Six spin-polarized electrons on Haldane's sphere at 2l = 11 with V₁, V₃ and V₅ repulsion

N = 6 spin-polarized electrons share the 12 orbitals of one Landau level on a sphere, a finite shell with l = 11/2. That is the value 2l = (5/2) N − 4 of Jain's ν = 2/5 state. With n_m the number of pairs of angular momentum 2l − m (m odd), and Haldane's pseudopotentials V_m as coefficients,
H = n₁ + n₃ + n₅.
Bound the ground-state energy E.

Bounds are rounded outwards (lower ones down, upper ones up), and the certificate's constant down. Gaps come from the printed numbers.

The 6 numbers n_m ≥ 0 sum to 15. Spread evenly over the pair states they give 11.591, the mean energy of all 924 states. The occupations 000111111000 of the L_z orbitals give E ≤ 9.971. An unrestricted determinant (80 ms) gives E ≤ 9.971. The best vector in 58 occupation states (20 ms) gives E ≤ 9.365. Gaps to the best upper bound are given as shares of the 2.226 gained below that mean.

Minimizing ⟨H⟩ over mean n_m, under conditions that every state obeys, bounds E from below. The rank-k density multipole has the square G_k = 6 + 2 Σ R_k(m) n_m ≥ 0, where the 6j symbol in R_k(m) = 12(−1)^m{11/2 11/2 11−m; 11/2 11/2 k} makes it a polynomial in x = (11 − m)(12 − m)/71.5 − 1: R₁ = x, R₂ = (429 x² + 6 x − 143)/280.
With G₁ alone, the minimum 6.200 has n₁ = 6.2 and n₇ = 8.8, where R₁ ≈ 0.538, −0.720 and G₁ = 0. Dually, with rounded multipliers, every V_m ≥ 0.5721 + 0.7944 R₁, and Σ R_k n_m ≥ −3, so E ≥ 15·0.5721 − 3·0.7944 ≥ 6.198.
With G₁, …, G₄ alone, the minimum 7.287 has n₁ ≈ 5.56, n₃ ≈ 1.73, n₇ ≈ 6.10 and n₁₁ ≈ 1.61, where R₄ ≈ −0.478, 0.395, −0.432, 1.000 and G₁ = G₃ = G₄ = 0. Dually, again with rounded multipliers, every V_m ≥ 0.8315 + 0.9632 R₁ + 0.3169 R₃ + 0.4485 R₄, so E ≥ 15·0.8315 − 3·1.7286 ≥ 7.286.
With G₁, …, G₈ alone, the minimum 7.404 has n₁ ≈ 5.46, n₃ ≈ 1.94, n₇ ≈ 5.51, n₉ ≈ 1.18 and n₁₁ ≈ 0.907, where R₇ ≈ −0.060, −0.394, −0.276, 0.443, −1.000 and G₁ = G₃ = G₄ = G₇ = 0.
Each row gives the bound, and the multipole that its minimum violates most, both from unrounded n_m.
conditions | E ≥ | gap | worst multipole | time
G_k, k ≤ 1 | 6.200 | 142% | G₄ = −7.5 | <1 ms
G_k, k ≤ 2 | 6.200 | 142% | G₄ = −7.5 | <1 ms
G_k, k ≤ 3 | 6.200 | 142% | G₄ = −7.5 | <1 ms
G_k, k ≤ 4 | 7.287 | 93% | G₇ = −2.6 | <1 ms
G_k, k ≤ 5 | 7.287 | 93% | G₇ = −2.6 | <1 ms
G_k, k ≤ 6 | 7.287 | 93% | G₇ = −2.6 | <1 ms
G_k, k ≤ 8 | 7.404 | 88% | all ≥ 0 | <1 ms

A rounded certificate for the full linear program subtracts
0.471 G₁ + 0.15 G₃ + 0.238 G₄ + 0.045 G₇
from H, leaving the constant −5.42400 and pair energies ≥ 0.85429. So E ≥ 15·0.85429 − 5.42400 ≥ 7.390. The best trial state's excess of 1.975 over that sits, by unrounded values, in n₅ (45%), G₄ (43%) and G₃ (11%), with the other 1% in smaller terms. The unrounded certificate, which isn't printed, proves the stronger 7.404.

For cubic O, O†O + OO† has no three-body part, so it constrains the n_m too. Its positivity for O = a†a†a† (T1: 12 blocks up to 2×2, 20 ms) gives 8.838 (gap 24%). Adding O = a†a†a (T2: 16 blocks up to 6×6, 60 ms) gives 8.923 (gap 20%). In all, 8.923 ≤ E ≤ 9.365, with the lower bound from the run with T2, whose own certificate isn't printed.

The mean n_m at each optimum, and the structure factor from all the unrounded n_m (uncertified):
m | x | spread evenly | linear program | + T1, T2 | best trial
1 | 0.54 | 4.77 | 5.46 | 4.52 | 4.57
3 | 0.01 | 3.86 | 1.94 | 2.68 | 2.65
5 | −0.41 | 2.95 | 0 | 1.73 | 2.14
7 | −0.72 | 2.05 | 5.51 | 4.46 | 3.48
9 | −0.92 | 1.14 | 1.18 | 1.07 | 0.76
11 | −1.00 | 0.23 | 0.91 | 0.54 | 1.39
G_k/6 for k = 1, …, 11, linear program: 0, 1.66, 0, 0, 0.92, 0.56, 0, 1.64, 0.70, 0.39, 0.13.
+ T1, T2: 0.00, 1.16, 0.46, 0.22, 0.86, 0.61, 0.27, 1.19, 0.58, 0.34, 0.32.
Best trial: 0.00, 1.25, 0.23, 0.59, 0.39, 0.98, 0.06, 1.36, 0.22, 0.76, 0.15.

With the same H and other fluxes:
2l | E ≥ | E ≤
9 | 11.413 | 11.650
10 | 10.148 | 10.401
11 | 8.923 | 9.365
12 | 7.975 | 8.496
The cusp E(10) + E(12) − 2E(11) lies between −0.607 and 1.051, which leaves its sign open.